Pairing of 7 active neutrons in orbits of a spherical Nilsson potential: quasi-spin bounds

Above a frozen core, the model keeps seven levels (0d5/2, 1s1/2, 0d3/2, 0f7/2, 1p3/2, 0f5/2, 1p1/2) at ε = 0, 1.9, 2.4, 7.2, 9.8, 10.5, 11.2 MeV, with room for 3, 1, 2, 4, 2, 3, 1 time-reversed pairs. Of the 7 neutrons, one in 0d3/2 stays unpaired (seniority 1), and its fixed energy 2.4 is left out. With p_j pairs in level j, and S₊ = Σ S_j₊ creating a pair in any state,
H = 3.8 p₂ + 4.8 p₃ + 14.4 p₄ + 19.6 p₅ + 21 p₆ + 22.4 p₇ − G S₊S₋, G = 4 MeV.
Bound the lowest energy E in this sector.

Bounds are rounded outwards (lower ones down, upper ones up), and the terms that go into them to the safe side. Gaps come from the printed numbers, unless stated otherwise.

Blocking leaves Ω = 3, 1, 1, 4, 2, 3, 1 places for 3 pairs. The levels are quasi-spins 3/2, 1/2, 1/2, 2, 1, 3/2, 1/2, with S_j₊S_j₋ = p_j(Ω_j − p_j + 1). The Fermi sea p = (3, 0, 0, 0, 0, 0, 0) gives E ≤ 0 − 4·(3·1) = −12. The total quasi-spin is ≤ 15/2, so its Casimir gives S₊S₋ ≤ 3·13 = 39 and E ≥ 0 − 4·39 = −156. The state φ that attains 39 fills each level to 1/5, and has energy (1/5)·190.8 − 156 ≤ −117.8.

Cauchy–Schwarz. With weights w = 0.247, 0.076, 0.075, 0.256, 0.117, 0.173, 0.056 of sum 1, S₊S₋ ≤ Σ S_j₊S_j₋/w_j, so H ≥ Σ f_j(p_j) with convex f_j:
f₁ = −(4/0.247) p(4 − p), increments −48.6, −16.2, 16.2
f₂ = 3.8 p − (4/0.076) p(2 − p), increments −48.8
f₃ = 4.8 p − (4/0.075) p(2 − p), increments −48.5
f₄ = 14.4 p − (4/0.256) p(5 − p), increments −48.1, −16.9, 14.4, 45.7
f₅ = 19.6 p − (4/0.117) p(3 − p), increments −48.8, 19.6
f₆ = 21 p − (4/0.173) p(4 − p), increments −48.4, −2.1, 44.1
f₇ = 22.4 p − (4/0.056) p(2 − p), increments −49.0
The 3 smallest increments end at −48.8 (next: −48.6) and give p = (0, 1, 0, 0, 1, 0, 1), so E ≥ 0 − 48.84 + 0 + 0 − 48.78 + 0 − 49.03 ≥ −146.7.

Pair vibrations (RPA). Close the lowest level, with three pairs and energy 0. Let b = S_j₋/√Ω_j above and S_j₊/√Ω_j below. Then b†b is at most the number of excitations and [b, b†] ≤ 1, so Bogoliubov's sum of squares for true bosons, if stable, still bounds H from below. Give the bosons the coupling 0.33, and bound the other 3.67 of G by the Casimir. The modes solve
3/z + 1/(3.8 − z) + 1/(4.8 − z) + 4/(14.4 − z) + 2/(19.6 − z) + 3/(21 − z) + 1/(22.4 − z) = 1/0.33.
At z = 2.14 the left side is at most 1.4019 + 0.6025 + 0.3760 + 0.3263 + 0.1146 + 0.1591 + 0.0494 < 1/0.33, so this chemical potential is stable, and the root below that is ≤ 2.14. Its shift from the closed level gives the zero-point energy, so E ≥ 0 − (2.14 − 0) − 3.67·39 ≥ −145.3.

Two-level pieces. Write H as a sum of six pieces, each with one step of the spectrum and a share of G, so that E is at least the sum of their minima. With q pairs above level k, a piece is tridiagonal in q, for two quasi-spins that Perron–Frobenius makes maximal.
k | piece | quasi-spins | q | lowest ≥
1 | 3.8 q − 0.68 S₊S₋ | 3/2, 6 | 0 to 3 | −18.08
2 | 1 q − 0.2 S₊S₋ | 2, 11/2 | 0 to 3 | −5.79
3 | 9.6 q − 1.92 S₊S₋ | 5/2, 5 | 0 to 3 | −57.64
4 | 5.2 q − 0.92 S₊S₋ | 9/2, 3 | 0 to 3 | −30.78
5 | 1.4 q − 0.2 S₊S₋ | 11/2, 2 | 0 to 3 | −6.96
6 | 1.4 q − 0.08 S₊S₋ | 7, 1/2 | 0 to 1 | −2.99
Piece 1 has diagonal (−2.04, −7.08, −9.4, −9) and off-diagonal −0.68·(6, √88, √90). Shifted by 18.08, its pivots are 16.0, 9.96, 4.60, 0.024 > 0.
Piece 2 has diagonal (−1.2, −2.4, −2.8, −2.4) and off-diagonal −0.2·(√66, √120, √108). Shifted by 5.79, its pivots are 4.59, 2.81, 1.28, 0.027 > 0.
Piece 6 has diagonal (−2.88, −0.76) and off-diagonal −0.08·(6). Shifted by 2.99, its pivots are 0.110, 0.14 > 0.
Summing all six, E ≥ −122.24.

Barta. No off-diagonal element of H is positive, so E is at least the least local energy Hψ/ψ of any ψ > 0. With the amplitude Π x_j^p_j on each placement of the 3 pairs, Hψ/ψ = Σ 2ε_j p_j − G[3 + (Σ p_j/x_j)(Σ (Ω_j − p_j) x_j)]. For x = 1, 0.926, 0.91, 0.771, 0.712, 0.698, 0.684, the five lowest of the 62 fillings p and the highest are
(2, 1, 0, 0, 0, 0, 0): 3.8 − 4·(3 + 3.08·9.196) ≥ −121.50
(0, 0, 0, 0, 2, 0, 1): 61.6 − 4·(3 + 4.271·10.014) ≥ −121.48
(1, 1, 1, 0, 0, 0, 0): 8.6 − 4·(3 + 3.1789·9.286) ≥ −121.48
(0, 0, 0, 3, 0, 0, 0): 43.2 − 4·(3 + 3.89106·9.809) ≥ −121.47
(0, 0, 0, 0, 2, 1, 0): 60.2 − 4·(3 + 4.2417·10) ≥ −121.47
(2, 0, 0, 0, 0, 0, 1): 22.4 − 4·(3 + 3.462·9.438) ≥ −120.30
So E ≥ −121.50.

The projected BCS state (S₁₊ + 0.93 S₂₊ + 0.91 S₃₊ + 0.77 S₄₊ + 0.71 S₅₊ + 0.7 S₆₊ + 0.68 S₇₊)³|blocked⟩/3! has a squared norm of about 132, the t³ coefficient of (1 + t)³ (1 + 0.8649 t) (1 + 0.8281 t) (1 + 0.5929 t)⁴ (1 + 0.5041 t)² (1 + 0.49 t)³ (1 + 0.4624 t). It has ⟨p⟩ ≈ 0.847, 0.252, 0.243, 0.731, 0.317, 0.463, 0.147 and, from unrounded values, Σ 2ε_j⟨p_j⟩ ≤ 31.8806 and ⟨S₊S₋⟩ ≥ 38.19692, so E ≤ 31.8806 − 4·38.19692 ≤ −120.907. Barta's least and greatest local energies Hψ/ψ for a converged ψ > 0 (62 components, 20 ms) give −120.910 ≤ E ≤ −120.909, with ⟨p⟩ ≈ 0.844, 0.251, 0.244, 0.736, 0.318, 0.460, 0.148. That upper bound is a gain of 108.909 MeV on the sea, of which this projected state misses 0.0018%.

The column G = 4 gives the gap from each lower bound above to −120.909, as a share of that gain. The other two use their own gains, and retuned, unrounded bounds.
method | G = 1 | G = 4 | G = 16 | time
Casimir | 244% | 32% | 6.9% | <1 ms
Cauchy–Schwarz | 43% | 24% | 18% | 90 ms
bosons | 75% | 22% | 4.9% | 0.2 s
two-level pieces | 29% | 1.2% | 0.062% | 0.2 s
Barta | 16% | 0.54% | 0.023% | 30 ms